The best order of 5 unequal ions in a linear harmonic trap

5 classical particles move on the x axis: 1 of kind A (charge q = 1, trap energy 0.5x² − 0.1x), 3 of kind B (charge q = 1, trap energy 0.5x² − 0.2x) and 1 of kind C (charge q = 2, trap energy x²). A pair at distance r adds qq′/r. Find the order in the ground state, and enclose its energy E₀.

Bounds, including the cost of other orders, are rounded outwards (lower ones down, upper ones up) after allowing for numerical error, which can move even a round value, and the closest rival's energy is rounded down and its slack up. Percentages come from the printed bounds.

In a fixed order each pair energy is convex in x′ − x, so it lies above its tangent at trial positions, a constant force qq′/r². The particles then decouple. With G the net force on one from the others and the linear term, minimizing kx²/2 − Gx, where k = q, gives E ≥ E_trial − Σ (kx − G)²/(2k) for that whole order. Take ACBBB at −1.78, −0.62, 0.41, 1.21, 2.11. For each later particle, a row gives the distance, the pair energy and the force on that particle.
A₁ | 1.16, 1.724138, 1.486 | 2.19, 0.456621, 0.209 | 2.99, 0.334448, 0.112 | 3.89, 0.257069, 0.066
C₂ | 1.03, 1.941748, 1.885 | 1.83, 1.092896, 0.597 | 2.73, 0.732601, 0.268
B₃ | 0.8, 1.25, 1.563 | 1.7, 0.588235, 0.346
B₄ | 0.9, 1.111111, 1.235
particle | G | kx | slack
A₁ | −1.773 | −1.78 | 2.45×10⁻⁵
C₂ | −1.264 | −1.24 | 0.000144
B₃ | 0.385 | 0.41 | 0.000313
B₄ | 1.237 | 1.21 | 0.000365
B₅ | 2.115 | 2.11 | 1.25×10⁻⁵
The rows' pair energies sum to 2.772276 + 3.767245 + 1.838235 + 1.111111, and the trap adds 4.442750. The minimum for ACBBB is therefore in [13.93075, 13.93162].

trial for ACBBB | lower | upper | gap/E₀
equal spacing 1 from −1.7, matched to the equilibrium | 13.11 | 14.12 | 7.2%
equilibrium rounded to 0.1 | 13.899 | 13.938 | 0.28%
equilibrium rounded to 0.01 | 13.93075 | 13.93162 | 0.0062%
equilibrium rounded to 0.001 | 13.931476 | 13.931498 | 0.00016%

The closest rival, CABBB, taken at −1.4, −0.33, 0.45, 1.24, 2.13, has the unbalanced forces 0.021, −0.038, 0.021, −0.008, 0.013, so it can't go below its energy less its slack, 14.0064 − 0.0012 = 14.0052. Certifying all 20 orders at their equilibria, in interval arithmetic, took 0.02 s. The table has the lowest 14 and the highest two.
rank | order | spacings | E, at least
1 | ACBBB | 1.16, 1.03, 0.81, 0.90 | 13.931495
2 | CABBB | 1.07, 0.78, 0.79, 0.89 | 14.0063
3 | CBABB | 1.07, 0.77, 0.79, 0.89 | 14.083
4 | ABCBB | 0.91, 1.01, 1.06, 0.92 | 14.146
5 | BCABB | 1.13, 1.02, 0.81, 0.90 | 14.148
6 | CBBAB | 1.07, 0.77, 0.78, 0.90 | 14.162
7 | BCBAB | 1.13, 1.02, 0.79, 0.91 | 14.228
8 | BACBB | 0.89, 1.01, 1.06, 0.92 | 14.236
9 | CBBBA | 1.07, 0.77, 0.78, 0.87 | 14.251
10 | BCBBA | 1.13, 1.02, 0.80, 0.88 | 14.317
11 | BBCAB | 0.89, 1.00, 1.04, 0.93 | 14.441
12 | ABBCB | 0.90, 0.79, 0.97, 1.19 | 14.499
13 | BBCBA | 0.89, 1.00, 1.05, 0.90 | 14.533
14 | BABCB | 0.87, 0.79, 0.97, 1.19 | 14.587
19 | BBABC | 0.87, 0.76, 0.76, 1.00 | 15.20
20 | BBBAC | 0.87, 0.77, 0.74, 1.01 | 15.27
The first equilibrium's energy is at most 13.931496. So 13.931495 ≤ E₀ ≤ 13.931496, and the ground state is ACBBB. Any other order costs at least 0.074 more, about 0.53% of E₀.